Moment hierarchy for the spin-1/2 XXZ model on the frustrated bilayer triangular lattice, J = (1, 1, 0.4), Δ = 0.5

Spins 1/2 with Pauli matrices X, Y, Z sit on the infinite frustrated bilayer triangular lattice. Its 2D cell has two sites (A1, A2), and A1(1,0) is A1 shifted by (1,0) cells. Each cell's 13 bonds form three symmetry classes:
class 1, J₁ = 1: A1–A1(1,0), A1–A1(0,1), A1–A1(1,−1), A2–A2(1,0), A2–A2(0,1), A2–A2(1,−1) (in a layer, making separate nets)
class 2, J₂ = 1: A1–A2 (rungs, making dimers)
class 3, J₃ = 0.4: A1–A2(1,0), A1–A2(−1,0), A1–A2(0,1), A1–A2(0,−1), A1–A2(1,−1), A1–A2(−1,1) (diagonals between the layers, making a connected net)
H = Σ J (XᵢXⱼ + YᵢYⱼ + Δ ZᵢZⱼ) counts each bond once, with Δ = 0.5. Bound the ground-state energy per site, e.

Bounds and proved ranges are rounded outwards (lower ends down, upper ends up). Gaps and percentages come from the printed numbers.

Let t₁, t₂, t₃ be the means of ⟨XX + YY⟩ over each class and z₁, z₂, z₃ those of ⟨ZZ⟩ over each class. Then e = 3t₁ + 0.5 t₂ + 1.2 t₃ + 1.5 z₁ + 0.25 z₂ + 0.6 z₃. Averaged over spin rotations about z, a bond has ⟨XX⟩ = ⟨YY⟩ = t/2. Squares give a first bound. Products are symmetrized, so that anticommuting strings cancel, and a string outside H is bounded by ±1.
Call A1 site 0 and A1(1,0), A1(−1,0), A1(0,1), A1(0,−1), A1(1,−1), A1(−1,1), A2, A2(1,0), A2(−1,0), A2(0,1), A2(0,−1), A2(1,−1), A2(−1,1) sites 1 to 13, with T₁ = X₀X₁+X₀X₂+X₀X₃+X₀X₄+X₀X₅+X₀X₆+Y₀Y₁+Y₀Y₂+Y₀Y₃+Y₀Y₄+Y₀Y₅+Y₀Y₆, T₂ = X₀X₇+Y₀Y₇, T₃ = X₀X₈+X₀X₉+X₀X₁₀+X₀X₁₁+X₀X₁₂+X₀X₁₃+Y₀Y₈+Y₀Y₉+Y₀Y₁₀+Y₀Y₁₁+Y₀Y₁₂+Y₀Y₁₃, T₄ = Z₀Z₁+Z₀Z₂+Z₀Z₃+Z₀Z₄+Z₀Z₅+Z₀Z₆, T₅ = Z₀Z₇ and T₆ = Z₀Z₈+Z₀Z₉+Z₀Z₁₀+Z₀Z₁₁+Z₀Z₁₂+Z₀Z₁₃. For V = 8.1 + T₁ + 0.97 T₂ + 0.26 T₃ + 0.61 T₄ + 0.59 T₅ + 0.16 T₆,
  0 ≤ V² = 65.61 + 16.2 T₁ + 15.714 T₂ + 4.212 T₃ + 9.882 T₄ + 9.558 T₅ + 2.592 T₆ + T₁² + 1.94 T₁T₂ + 0.52 T₁T₃ + 1.22 T₁T₄ + 1.18 T₁T₅ + 0.32 T₁T₆ + 0.9409 T₂² + 0.5044 T₂T₃ + 1.1834 T₂T₄ + 1.1446 T₂T₅ + 0.3104 T₂T₆ + 0.0676 T₃² + 0.3172 T₃T₄ + 0.3068 T₃T₅ + 0.0832 T₃T₆ + 0.3721 T₄² + 0.7198 T₄T₅ + 0.1952 T₄T₆ + 0.3481 T₅² + 0.1888 T₅T₆ + 0.0256 T₆².
On average T₁ = 6t₁, T₂ = t₂, T₃ = 6t₃, T₄ = 6z₁, T₅ = z₂, T₆ = 6z₃, T₁² ≤ 48 + 12t₁ − 12z₁, T₁T₂ = 6t₃, T₁T₃ ≤ 36 + 6t₂ + 12t₃, T₁T₄ = −6t₁, T₁T₅ = 0, T₁T₆ = 0, T₂² = 2 − 2z₂, T₂T₃ = 6t₁, T₂T₄ = 0, T₂T₅ = −t₂, T₂T₆ = 0, T₃² ≤ 48 + 12t₁ − 12z₃, T₃T₄ = 0, T₃T₅ = 0, T₃T₆ = −6t₃, T₄² ≤ 24 + 12z₁, T₄T₅ = 6z₃, T₄T₆ ≤ 18 + 6z₂ + 12z₃, T₅² = 1, T₅T₆ = 6z₁ and T₆² ≤ 24 + 12z₁, so 105.7176 t₁ + 17.6894 t₂ + 42.6528 t₃ + 53.1972 z₁ + 8.8474 z₂ + 21.402 z₃ ≥ −150.8631.
Multiplying by 0.0282 gives e ≥ −4.25434 + R, with the remainder R = 0.01877 t₁ + 0.00116 t₂ − 0.00281 t₃ − 0.00017 z₁ + 0.00051 z₂ − 0.00354 z₃ (rounded away from zero). Since t₁ ≥ −2, t₂ ≥ −2, t₃ ≤ 2, z₁ ≤ 1, z₂ ≥ −1 and z₃ ≤ 1, R ≥ −0.0497. So e ≥ −4.3041.

Any state bounds e from above. These repeat a unit along the given cell vectors, perhaps with commuting or disjoint gates on top, so that interval arithmetic can evaluate them on the infinite lattice.
optimized unit | repeated by | e ≤
six unentangled spins | (1,1) (1,−2) | −1.6 + 10⁻⁶
six spins with 39 commuting gates exp(−iθSᶻSᶻ), one a bond, in local axes | (1,1) (1,−2) | −1.8703
one 16-site and one 2-site cluster | (3,0) (0,3) | −1.7680
one 16-site and one 8-site cluster joined by four 4-site and two 3-site gates | (3,0) (2,−4) | −1.8778

The matrix ⟨P†Q⟩ over any list of operators is positive semidefinite in every state. A ground state averaged over symmetries keeps its energy, so entries can be equated under translations and 24 point operations, and many vanish or coincide by spin symmetries and time reversal. Optimizing over the remaining entries, or moments, is a semidefinite program, whose dual certificate is verified in interval arithmetic. The list is centred on A1, with 1 included, and reach is the sum of an operator's sites' distances from the centre, in bonds. For example, with A1, A1(1,0), A2, A2(1,0) as sites 0 to 3, the matrix's real part includes
P \ Q | X₀ | X₁ | X₂ | iZ₀Y₂ | iZ₀Y₃
X₀ | 1 | (1/2)t₁ | (1/2)t₂ | (1/2)t₂ | (1/2)t₃
X₁ | (1/2)t₁ | 1 | (1/2)t₃ | 0 | 0
X₂ | (1/2)t₂ | (1/2)t₃ | 1 | −z₂ | 0
iZ₀Y₂ | (1/2)t₂ | 0 | −z₂ | 1 | (1/2)t₁
iZ₀Y₃ | (1/2)t₃ | 0 | 0 | (1/2)t₁ | 1

rung | operators added (how many) | moments | e ≥ | relative gap to −1.8778 | seconds
1 | X, Y, Z to reach 1 (42); H's own bond strings to reach 1 (39) | 14 | −2.6171 | 39% | <0.1
2 | X, Y, Z to reach 4 (366); H's own bond strings to reach 2 (165) | 294 | −2.5758 | 37% | 0.7
3 | other Pauli strings on bonds to reach 2 (330) | 467 | −2.2196 | 18% | 2
4 | X, Y, Z to reach 6 (762); products of spins two steps apart to reach 2 (540) | 1642 | −2.1539 | 15% | 16

Starting from rung 3's −2.2196, each group of operators is either dropped or extended by one shell, and the extensions' gains were used to choose rung 4:
operators | e ≥ if dropped | next reach (how many) | moments | e ≥ if extended
X, Y, Z | −2.5758 | 5 (546) | 511 | −2.2094
H's own bond strings | −2.2208 | 3 (381) | 865 | −2.2196
other Pauli strings on bonds | −2.5758 | 3 (762) | 951 | −2.2119
products of spins two steps apart | absent | 2 (540) | 1546 | −2.1680
Of the extensions that were run, that of products of spins two steps apart gains most, 0.0516 or 15% of that rung's gap.

Rung 4 raises the −4.3041 worked out above to −2.1539, with a separate certificate that isn't printed. So −2.1539 ≤ e ≤ −1.8778, which is 0.2778 to 0.5539 below the unentangled state's −1.6. Diagonalizing 16 sites with periods (3,−2) (1,2) gives an uncertified −1.7897, which the upper bound rules out for the infinite lattice. Minimizing and maximizing a mean under rung 3 and e ≤ −1.8778 bounds it too.
symmetry-averaged mean | rung 4, uncertified | best trial state | proved range
t₁ | −0.591 | −0.523 | −0.609 to −0.320
t₂ | 0.370 | 0.738 | −1.693 to 1.281
t₃ | −0.235 | −0.394 | not run
z₁ | −0.183 | −0.141 | not run
z₂ | −0.005 | 0.072 | not run
z₃ | −0.011 | −0.020 | −0.319 to 0.302
XX on A1–A1(1,1) (2 steps) | 0.337 | not run | −0.147 to 0.750
XX on A1–A1(2,0) (2 steps) | −0.121 | not run | −0.353 to 0.485
XX on A1–A1(2,1) (3 steps) | −0.165 | not run | −0.363 to 0.204
XX on A1–A2(2,1) (3 steps) | −0.131 | not run | not run
XX on A1–A1(2,2) (4 steps) | 0.303 | not run | not run

At other values of Δ, rung 3 and a state with commuting gates, its repeating unit and angles chosen afresh for each row, give these bounds, beside some of the rung's uncertified means:
Δ | e ≥ | e ≤ | relative gap | z₁ | z₂ | z₃ | XX on A1–A1(1,1)
−0.1 | −1.8798 | −1.6837 | 12% | −0.16 | 0.07 | −0.01 | 0.43
0.1 | −1.9812 | −1.7323 | 14% | −0.18 | 0.04 | −0.02 | 0.41
0.3 | −2.0969 | −1.7960 | 17% | −0.20 | 0.03 | −0.02 | 0.40
0.7 | −2.3490 | −1.9453 | 21% | −0.22 | 0.02 | −0.03 | 0.38
0.9 | −2.4971 | −2.0407 | 22% | −0.25 | 0.05 | −0.05 | 0.34
1.3 | −2.8693 | −2.3357 | 23% | −0.33 | 0.27 | −0.16 | 0.23